A ground-state bootstrap for the XXZ chain with three-spin hopping

Each site n ∈ ℤ has a spin ½, with Pauli matrices Xₙ, Yₙ, Zₙ, and

H = Σₙ [XₙXₙ₊₁ + YₙYₙ₊₁ + XₙZₙ₊₁Xₙ₊₂ + YₙZₙ₊₁Yₙ₊₂ + 1.5 ZₙZₙ₊₁].

Without a trial state, bound ⟨YₙYₙ₊₁⟩ and the energy per site, e, in every translation-invariant ground state.

Bounds are rounded outwards (lower ones down, upper ones up). Widths and percentages come from the printed bounds.

A ground state is stationary and no local operator A can lower its energy, so ⟨[H, A]⟩ = 0 and ⟨A†[H, A]⟩ ≥ 0. Here

[H, Xₙ] = 2i(−Yₙ₋₁Zₙ + 1.5Zₙ₋₁Yₙ + 1.5YₙZₙ₊₁ − ZₙYₙ₊₁ − Yₙ₋₂Zₙ₋₁Zₙ + Xₙ₋₁YₙXₙ₊₁ + Yₙ₋₁YₙYₙ₊₁ − ZₙZₙ₊₁Yₙ₊₂),
[H, Yₙ] = 2i(Xₙ₋₁Zₙ − 1.5Zₙ₋₁Xₙ − 1.5XₙZₙ₊₁ + ZₙXₙ₊₁ + Xₙ₋₂Zₙ₋₁Zₙ − Xₙ₋₁XₙXₙ₊₁ − Yₙ₋₁XₙYₙ₊₁ + ZₙZₙ₊₁Xₙ₊₂),
[H, Zₙ] = 2i(−Xₙ₋₁Yₙ + Yₙ₋₁Xₙ + XₙYₙ₊₁ − YₙXₙ₊₁ − Xₙ₋₂Zₙ₋₁Yₙ + Yₙ₋₂Zₙ₋₁Xₙ + XₙZₙ₊₁Yₙ₊₂ − YₙZₙ₊₁Xₙ₊₂).

A semidefinite program over locally translation-invariant density matrices on four spins gives only ⟨YₙYₙ₊₁⟩ ≥ −1. Each line adds one equation, or the real part of one inequality, rescaled and with its strings translated to the origin. It was picked for its gain and brevity, from up to 12 violated ones tried at that step. Its value at the previous optimum and the program's new bound follow. Any last steps that gained almost nothing are left out.
- A = Y₁ + iX₁Z₂: ⟨4X₁X₂ + 6Z₁Z₂ + 3Z₁Z₃ + 4X₁Z₂X₃ + 4Y₁Z₂Y₃⟩ ≤ −3 (was 0.00), and now ⟨YₙYₙ₊₁⟩ ≥ −0.958.
- A = X₁Y₂: ⟨2X₁X₂ − 2Y₁Y₂ + 3X₁X₂Z₃ − 2X₁Z₂X₃ + 2Y₁Z₂Y₃ − 3Z₁Y₂Y₃ − 2X₁Z₂Z₃X₄ + 2Y₁Z₂Z₃Y₄⟩ = 0 (was 1.47), and now ⟨YₙYₙ₊₁⟩ ≥ −0.954.
- A = 2Y₁ + iX₁Z₂: ⟨10X₁X₂ − 2Y₁Y₂ + 15Z₁Z₂ + 6Z₁Z₃ + 13X₁Z₂X₃ + 7Y₁Z₂Y₃⟩ ≤ −6 (was −5.41), and now ⟨YₙYₙ₊₁⟩ ≥ −0.946.

Starting afresh from ⟨YₙYₙ₊₁⟩ ≤ 1:
- A = 2Z₁ − Z₂ − 2iX₁Y₂: ⟨11X₁X₂ + 11Y₁Y₂ + 2X₁X₃ + 4Y₁Y₃ + 9X₁Z₂X₃ + 2Y₁Y₂Z₃ + 9Y₁Z₂Y₃ + 4Z₁X₂X₃ + 4Y₁Z₂Y₄ + 2X₁Z₃X₄⟩ ≤ −6 (was 15.00), and now ⟨YₙYₙ₊₁⟩ ≤ 0.675.
- A = X₁Y₂: ⟨2X₁X₂ − 2Y₁Y₂ + 3X₁X₂Z₃ − 2X₁Z₂X₃ + 2Y₁Z₂Y₃ − 3Z₁Y₂Y₃ − 2X₁Z₂Z₃X₄ + 2Y₁Z₂Z₃Y₄⟩ = 0 (was −4.30), and now ⟨YₙYₙ₊₁⟩ ≤ 0.534.
- A = X₁ + Z₁X₂: ⟨4Z₁ − 2X₁X₂ − 10Y₁Y₂ − 12Z₁Z₂ − 2X₁Z₂X₃ + 3Y₁Y₂Z₃ − 14Y₁Z₂Y₃ + 3Z₁X₂X₃ + 2X₁Z₂Z₃X₄ − 2Y₁Z₂Z₃Y₄⟩ ≥ 0 (was −4.89), and now ⟨YₙYₙ₊₁⟩ ≤ 0.496.
- A = Z₁ − 2Z₂ − 2iX₁Y₂: ⟨11X₁X₂ + 11Y₁Y₂ + 4X₁X₃ + 2Y₁Y₃ + 9X₁Z₂X₃ + 4Y₁Y₂Z₃ + 9Y₁Z₂Y₃ + 2Z₁X₂X₃ + 2Y₁Z₂Y₄ + 4X₁Z₃X₄⟩ ≤ −6 (was −5.47), and now ⟨YₙYₙ₊₁⟩ ≤ 0.486.

Starting afresh from e ≤ 2.006:
- A = 2X₁X₂ + Y₁Y₂: ⟨2X₁X₂ + 8Y₁Y₂ + 15Z₁Z₂ − 12Z₁Z₃ + 10X₁Z₂X₃ + 10Y₁Z₂Y₃⟩ ≤ 0 (was 30.76), and now e ≤ 1.351.
- A = Y₁ + 2iX₁Z₂: ⟨10X₁X₂ + 4Y₁Y₂ + 15Z₁Z₂ + 6Z₁Z₃ + 7X₁Z₂X₃ + 13Y₁Z₂Y₃⟩ ≤ −6 (was 20.09), and now e ≤ 0.074.
- A = 2Z₁ − Z₂ − 2iX₁Y₂: ⟨11X₁X₂ + 11Y₁Y₂ + 2X₁X₃ + 4Y₁Y₃ + 9X₁Z₂X₃ + 2Y₁Y₂Z₃ + 9Y₁Z₂Y₃ + 4Z₁X₂X₃ + 4Y₁Z₂Y₄ + 2X₁Z₃X₄⟩ ≤ −6 (was 7.21), and now e ≤ −0.124.

The state may be averaged over complex conjugation and over the Pauli strings that commute with H, which settles many equations. With the remaining ones that fit the window (for single strings A within it), and the inequalities of all A on k adjacent spins, the bounds are as follows. Widths are those of e, relative to the estimate |e| ≈ 2.20037 from the trial state below.

spins | k | equations | ⟨YₙYₙ₊₁⟩ | e | width / |e| | time
3 | 1 | 0 | −1 to 0.966 | −3.167 to 0.376 | 161% | 0.06 s
4 | 2 | 2 | −0.827 to 0.277 | −2.429 to −0.962 | 67% | 0.07 s
5 | 3 | 10 | −0.656 to −0.058 | −2.427 to −1.466 | 44% | 0.6 s
6 | 3 | 44 | −0.621 to −0.117 | −2.305 to −1.487 | 37% | 6 s

A matrix-product state of bond dimension 32 has ⟨YₙYₙ₊₁⟩ = −0.5697 and proves e ≤ −2.20037. On six spins:

conditions | ⟨YₙYₙ₊₁⟩
equations only | −0.648 to 0.753
equations, k = 1 | −0.648 to 0.549
equations, k = 2 | −0.641 to 0.115
equations, k = 3 | −0.621 to −0.117
e ≤ −2.20037 only | −0.759 to −0.422
equations, k = 3, e ≤ −2.20037 | −0.620 to −0.497

The interval from commutators, of width 0.504, is 1.5 times wider than the one from the trial energy, of width 0.337. On six spins positivity alone gives e ≥ −2.305, and commutators add nothing to these digits. Without a trial state, the best bounds are −0.621 ≤ ⟨YₙYₙ₊₁⟩ ≤ −0.117 and −2.305 ≤ e ≤ −1.487. They come from the first table's row for six spins. The programs' certificates are not printed.